Closed-form bounds for peripentacene in the Hubbard model

The molecule is C₄₄H₁₈, with the SMILES c1cc2cc3cc4cc5cccc6c7cccc8cc9cc%10cc%11cccc%12c(c1)c2c1c3c2c4c(c56)c(c87)c9c2c%10c1c%11%12. Its 44 carbons, numbered in that order, have one π orbital each, and the 57 bonds are 1–2–…–30, 31–32–…–37, 38–39, 40–41–42–43–44, 1–30, 3–31, 5–33, 7–35, 9–37, 13–37, 14–39, 18–39, 20–40, 22–42, 24–44, 28–44, 29–31, 32–43, 34–41, 36–38 and 38–40. The Hamiltonian is H = −t Σ hᵢⱼ + U Σ nᵢ↑nᵢ↓, where hᵢⱼ = Σσ (c†ᵢσ cⱼσ + h.c.) hops along a bond. Here t = 1 and U = 2, so energies are in units of t.

We bracket E₀, the lowest energy of this finite lattice model with 44 π electrons, from the bond graph and its spectrum. Working figures are rounded, while bounds come from interval arithmetic.

Bounds are rounded outwards (lower ones down, upper ones up), and working figures to the nearest. Gaps and percentages come from the printed bounds.

The graph is bipartite, with the 22 atoms 1, 3, 5, 7, 9, 11, 13, 15, 17, 19, 21, 23, 25, 27, 29, 32, 34, 36, 39, 40, 42 and 44 on one sublattice and 22 on the other, so by Lieb's theorem the ground state has spin 0. Its adjacency matrix A has no zero eigenvalues, and the eigenvalues are ±x, with x = 2.7843, 2.5884, 2.3687, 2.2784, 2.1819, 1.8912, 1.8794, 1.7746, 1.5936, 1.5321, 1.4293, 1.3174, 1.1901, 1.1768, 1 (four times), 0.8007, 0.7046, 0.3473 and 0.0533. Dropping the repulsion gives E₀ ≥ −2Σx ≥ −63.785.

At half filling the repulsion equals Σ(nᵢ − 1)². Give each atom all of its repulsion and half of each hop. Its d neighbours act as one orbital with hopping √d/2, so that star's lowest energy is 0.5 − √(0.25 + d). With 18 of degree 2 and 26 of degree 3, E₀ ≥ −18×1.0000 − 26×1.3028 = −51.8728.

Langer and Mattis's bound splits H − 22 by spin, into two copies of Tσ + 0.5Σsᵢ(nᵢσ − ½), where Tσ is one spin's hopping and sᵢ = 2nᵢ,−σ − 1 = ±1 is conserved. With s the diagonal matrix of those signs, each is at least −½tr√(A² + 0.25 − 0.5(As + sA)). Changing sign on one sublattice reverses only the last term, so by concavity it can be dropped:
E₀ ≥ 22 − tr√(A² + 0.25) ≈ 22 − 2(2.8288 + 2.6363 + 2.4209 + 2.3326 + 2.2385 + 1.9562 + 1.9448 + 1.8437 + 1.6702 + 1.6116 + 1.5142 + 1.4091 + 1.2909 + 1.2786 + 4×1.1180 + 0.9440 + 0.8640 + 0.6088 + 0.5028) = −46.7360, and the certified bound is E₀ ≥ −46.737.

Counting closed walks avoids the eigenvalues. From tr A² = 114, Jensen's inequality gives E₀ ≥ 22 − 44√(57/22 + 0.25) ≥ −52.162. The graph has 57 bonds, 96 two-bond paths, 164 three-bond paths, 26 three-armed stars and 14 6-cycles, so tr A⁴ = 2×57 + 4×96 = 498 and tr A⁶ = 2×57 + 12×96 + 6×164 + 12×26 + 12×14 = 2730. The Gauss rule with these moments of y = x² has nodes at the roots of 743y² − 5279y + 5268, 1.2009 and 5.9041, with weights 30.9959 and 13.0041. It can only overestimate √(y + 0.25), whose fourth derivative is negative, so E₀ ≥ −47.596, which recovers 84% of the 5.425 that Jensen lost.

For upper bounds, let the two spins fill the negative levels of −A with opposite staggered potentials ±Δ. At Δ = 0.2, with ω = √(x² + Δ²), each eigenvalue ±x contributes −x²/ω to the hopping energy and Δ/ω to the total staggered moment.

x | eigenvalues | ω | x²/ω | Δ/ω
2.7843 | 2 | 2.7915 | 2.7771 | 0.0716
2.5884 | 2 | 2.5961 | 2.5807 | 0.0770
2.3687 | 2 | 2.3771 | 2.3603 | 0.0841
2.2784 | 2 | 2.2872 | 2.2696 | 0.0874
2.1819 | 2 | 2.1910 | 2.1728 | 0.0913
1.8912 | 2 | 1.9017 | 1.8808 | 0.1052
1.8794 | 2 | 1.8900 | 1.8689 | 0.1058
1.7746 | 2 | 1.7858 | 1.7635 | 0.1120
1.5936 | 2 | 1.6061 | 1.5812 | 0.1245
1.5321 | 2 | 1.5451 | 1.5192 | 0.1294
1.4293 | 2 | 1.4432 | 1.4155 | 0.1386
1.3174 | 2 | 1.3325 | 1.3025 | 0.1501
1.1901 | 2 | 1.2068 | 1.1736 | 0.1657
1.1768 | 2 | 1.1937 | 1.1601 | 0.1675
1.0000 | 8 | 1.0198 | 0.9806 | 0.1961
0.8007 | 2 | 0.8253 | 0.7768 | 0.2423
0.7046 | 2 | 0.7324 | 0.6779 | 0.2731
0.3473 | 2 | 0.4008 | 0.3009 | 0.4990
0.0533 | 2 | 0.2070 | 0.0137 | 0.9662

The hopping energy is −63.0350, and the moment per atom is m = 0.19887. Each atom's double occupancy is (1 − mᵢ²)/4, and uneven moments only lower the total, so this spin-density wave's repulsion is at most 22(1 − m²) ≈ 21.1299, and E₀ ≤ −41.905. A self-consistent unrestricted determinant reaches −42.030, with |n↑ − n↓| = 0.42 (6, 21), 0.39 (4, 8, 19, 23), 0.24 (2, 10, 17, 25), 0.22 (12, 15, 27, 30), 0.16 (1, 5, 7, 11, 16, 20, 22, 26), 0.13 (3, 9, 13, 14, 18, 24, 28, 29, 31, 32, 33, 35, 36, 37, 38, 39, 40, 42, 43, 44) and 0.12 (34, 41) on the atoms in brackets.

The free determinant Φ can also be mixed with Σ(nᵢ↑ − ½)(nᵢ↓ − ½)Φ. Φ's bond orders pᵢⱼ = (sign A)ᵢⱼ are 0.706 (1–2), 0.630 (1–30), 0.543 (2–3), 0.588 (3–4), 0.499 (3–31), 0.581 (4–5), 0.580 (5–6), 0.472 (5–33), 0.631 (12–13), 0.424 (13–14), 0.534 (13–37), 0.535 (31–32), 0.553 (32–33), 0.488 (32–43), 0.540 (33–34) and 0.498 (34–41) up to symmetry. Before rounding, they have Σp⁴ = 6.210 over all pairs and Σp³ = 10.388 over bonds. By Wick's theorem the new state has norm² v = (44 + 2×6.210)/16 = 3.526, and lies (63.784 + 2×10.388)/(4v) = 5.995 above Φ. This two-state mixture has about −41.784 + 2.9975 − √(2.9975² + 4v), and gives E₀ ≤ −43.591.

With the two-state mixture, −46.737 ≤ E₀ ≤ −43.591, a gap of 7.2% of that state's binding energy from separate atoms. Redoing the closed-form constructions at other U, with Δ retuned (to 0, the free determinant, for U ≤ 1), gives:

U | E₀ ≥ | ≤ spin-density wave | ≤ two-state mixture | gap to the best of these
0.5 | −58.724 | −58.284 | −58.427 | 0.51%
1 | −54.263 | −52.784 | −53.323 | 1.8%
4 | −35.855 | −25.894 | −24.874 | 38%
8 | −23.579 | −13.875 | 11.895 | 70%
16 | −13.413 | −7.076 | 85.019 | 90%